Magnetization steps of spins 1/2 on a 10-site fragment of the triangular lattice

All 10 sites have spin s = 1/2. H = Σ J Sᵢ·Sⱼ over 18 bonds:
J = 1 on 1–2, 1–5, 2–3, 2–5, 2–6, 3–4, 3–6, 3–7, 4–7, 5–6, 5–8, 6–7, 6–8, 6–9, 7–9, 8–9, 8–10, 9–10
Bound the lowest energy E(S) of each total spin. With M the total Sᶻ, which M are provably the ground state's in H − hM?

Bounds on E(S) are rounded outwards (lower ones down, upper ones up), and the largest ε is rounded up. Gaps, steps and percentages come from the printed numbers.

The polarized state has E(5) = 18×0.25 = 4.5. A magnon Σ uᵢS⁻ᵢ lowers this by ε if εuᵢ = Σⱼ J sⱼ(uᵢ − uⱼ). Here Σⱼ J sⱼ is 1 on {1,4,10}, 2 on {2,3,5,7,8,9} and 3 on {6}, which leads to ε(ε − 3)(ε² − 5ε + 5)(ε³ − 5ε² + (29/4)ε − 21/8)² = 0. The largest ε is the top root of ε² − 5ε + 5, just under 3.6181. Magnons are bosons whose hard cores and SᶻSᶻ repulsion (J > 0) only raise the energy, so E(5 − k) ≥ 4.5 − 3.6181k, and ε is the saturation field.

For S = 3, split H − 2.25M into solvable pieces, whose minima add up to a lower bound. S(A) sums the spins on the sites A. M′ is a piece's own M:
  0.5 S(1,2,5)² − 1.5M′ is least at spin 1/2: 0.5×0.75 − 1.5×(1/2) = −0.375; likewise S(3,4,7)² and S(8,9,10)²
  0.5 S(2,3,6)² − 0.75M′ is least at spin 1/2: 0.5×0.75 − 0.75×(1/2) = 0; likewise S(5,6,8)² and S(6,7,9)²
The pieces' fields total 1.5 on 1, 4, 10; 1.5 + 0.75 = 2.25 on 2, 3, 5, 7, 8, 9; 3×0.75 = 2.25 on 6. The field missing on single spins costs at most 3×0.75×(1/2) = 1.125. Subtract the squares' s(s+1) terms, 6.75. The sum is −3×0.375 − 1.125 − 6.75 = −9, so at M = S, E(S) ≥ −9 + 2.25S.

A moment bound minimizes ⟨H⟩ requiring only ⟨O†O⟩ ≥ 0 for spin polynomials O of a given degree (at degree 3, scalars and vectors on connected sites), and that S² acts as S(S+1) in the moments used. From degree 2 it also uses two facts about a sector's lowest state: ⟨[H, Sᵢ·Sⱼ×Sₖ]⟩ = 0, and ⟨[O, [H, O]]⟩ ≥ 0 for O = Σ c Sᵢ·Sⱼ. At S = 3 the sizes are 10 (<0.1 s), 126 (<0.1 s) and 413 (0.3 s) moments. Certified bounds on E(S), with the pieces retuned for each S:
S | multiplets | magnons ≥ | pieces ≥ | degree 1 ≥ | degree 2 ≥ | degree 3 ≥ | trial ≤
4 | 9 | 0.881 | 0.409 | −2.501 | 0.881 | 0.881 | 0.882
3 | 35 | −2.737 | −2.250 | −4.501 | −1.323 | −1.206 | −1.197
2 | 75 | −6.355 | −4.500 | −5.915 | −3.138 | −3.074 | −3.047
1 | 90 | −9.973 | −4.500 | −6.650 | −4.140 | −4.010 | −3.968
0 | 42 | −13.591 | −4.500 | −6.626 | −4.319 | −4.196 | −4.181

Relative to the spectrum's width, about 4.5 + 4.181 = 8.681, the worst gaps to the trial energies are 108% for magnons (at S = 0), 17% for pieces (at S = 2), 39% for degree 1 (at S = 4), 2.0% for degree 2 (at S = 1) and 0.48% for degree 3 (at S = 1).

M = S is lowest wherever its trial energy − hS is below the lower bound − hS′ of every other spin S′. That proves these steps below saturation:
  M = 0 between h = 0 and −4.01 + 4.181 = 0.171
  M = 1 between h = −3.968 + 4.196 = 0.228 and −3.074 + 3.968 = 0.894
  M = 2 between h = −3.047 + 4.01 = 0.963 and −1.206 + 3.047 = 1.841
  M = 3 between h = −1.197 + 3.074 = 1.877 and 0.881 + 1.197 = 2.078
  M = 4 between h = 0.882 + 1.206 = 2.088 and 4.5 − 0.882 = 3.618
The widest of these, at 4/5 of the full M, spans 42% of the saturation field.